Energy bounds for the spin-½ transverse-field Ising chain with bonds from the substitution A → AABB, B → A

An infinite chain has spins Sₙ of length ½ (ħ = 1). A bond of type A adds −SˣₙSˣₙ₊₁ to H, and one of type B adds −0.5 SˣₙSˣₙ₊₁. Each site adds −0.5 Sᶻₙ. The letters are those of the infinite word that A → AABB, B → A generates. Bound the ground-state energy per site, e.

Bounds are rounded outwards (lower ones down, upper ones up). Gaps come from the printed bounds.

The word begins AABBAABBAAAABBAABBAAAABB. The letter counts transform by [[2, 1], [2, 0]], with leading eigenvalue 1 + √3, so A and B have frequencies √3/3 and (3 − √3)/3. Counting longer words in the substituted ones gives theirs likewise. Share each term equally among the windows of three spins that hold it. H is the sum of the windows' operators, so e is at least the mean of their lowest levels.

bonds | frequency | operator | lowest level
AA | (−1 + √3)/2 | −0.5 Sˣ₁Sˣ₂ − 0.5 Sˣ₂Sˣ₃ − (1/6) Sᶻ₁ − (1/6) Sᶻ₂ − (1/6) Sᶻ₃ | −0.3395
AB | (3 − √3)/6 | −0.5 Sˣ₁Sˣ₂ − 0.25 Sˣ₂Sˣ₃ − (1/6) Sᶻ₁ − (1/6) Sᶻ₂ − (1/6) Sᶻ₃ | −0.3051
BA | (3 − √3)/6 | −0.25 Sˣ₁Sˣ₂ − 0.5 Sˣ₂Sˣ₃ − (1/6) Sᶻ₁ − (1/6) Sᶻ₂ − (1/6) Sᶻ₃ | −0.3051
BB | (3 − √3)/6 | −0.25 Sˣ₁Sˣ₂ − 0.25 Sˣ₂Sˣ₃ − (1/6) Sᶻ₁ − (1/6) Sᶻ₂ − (1/6) Sᶻ₃ | −0.2733

So e ≥ −0.3110.

On four spins equal shares give −0.3063. Shares may depend on the word, if they still add up along the chain. These optimized and rounded ones do better:

bonds | frequency | operator | lowest level
AAA | (−3 + 2√3)/3 | −0.24 Sˣ₁Sˣ₂ − 0.52 Sˣ₂Sˣ₃ − 0.24 Sˣ₃Sˣ₄ − 0.04 Sᶻ₁ − 0.22 Sᶻ₂ − 0.2 Sᶻ₃ − 0.04 Sᶻ₄ | −0.3268
AAB | (3 − √3)/6 | −0.24 Sˣ₁Sˣ₂ − 0.58 Sˣ₂Sˣ₃ − 0.18 Sˣ₃Sˣ₄ − 0.04 Sᶻ₁ − 0.24 Sᶻ₂ − 0.3 Sᶻ₃ − 0.06 Sᶻ₄ | −0.3802
ABB | (3 − √3)/6 | −0.18 Sˣ₁Sˣ₂ − 0.22 Sˣ₂Sˣ₃ − 0.1 Sˣ₃Sˣ₄ − 0.02 Sᶻ₁ − 0.16 Sᶻ₂ − 0.18 Sᶻ₃ | −0.2062
BAA | (3 − √3)/6 | −0.18 Sˣ₁Sˣ₂ − 0.58 Sˣ₂Sˣ₃ − 0.24 Sˣ₃Sˣ₄ − 0.06 Sᶻ₁ − 0.3 Sᶻ₂ − 0.22 Sᶻ₃ − 0.04 Sᶻ₄ | −0.3727
BBA | (3 − √3)/6 | −0.1 Sˣ₁Sˣ₂ − 0.22 Sˣ₂Sˣ₃ − 0.18 Sˣ₃Sˣ₄ − 0.2 Sᶻ₂ − 0.16 Sᶻ₃ − 0.02 Sᶻ₄ | −0.2149

So e ≥ −0.2987.

From above, cut the chain into blocks in symmetrized ground states, so that cut bonds average to zero. For example, open blocks have ground energies −0.559 for A, −0.515 for B, −1.190 for AAA, −1.141 for AAB and −1.092 for ABB. Optimized cuts give e ≤ −0.270 for blocks of up to 2 spins, −0.284 for 4, −0.2901 for 6, −0.2906 for 8, −0.2921 for 10, −0.2921 for 12 and −0.2926 for 14. With up to six, the main blocks are BAAB (34% of the spins), AAAAB (23%) and BAAAA (23%). After 7 substitutions A and B become blocks of 1552 and 568 spins that tile the chain with the frequencies of A and B. On them, matrix-product states of bond dimension 16 have energies of at most −456.43 and −166.97, so the mean energy over the mean length gives e ≤ −0.2940.

In the optimized lower bounds below, each window may pass to the next any operator on their common spins, which can beat the shares printed above. A gap is the distance to −0.2940, as a fraction of |e| ≈ 0.2940.

spins | words | equal shares | gap | optimized | gap | time
3 | 4 | −0.3110 | 5.8% | −0.305 | 3.7% | 0.08 s
4 | 5 | −0.3063 | 4.2% | −0.2986 | 1.6% | 0.1 s
5 | 7 | −0.3037 | 3.3% | −0.2963 | 0.78% | 0.2 s
6 | 8 | −0.3019 | 2.7% | −0.2952 | 0.41% | 2 s

Hence −0.2952 ≤ e ≤ −0.2940. The lower bound comes from the optimized windows of six spins in this table, by a separate certificate that is not printed.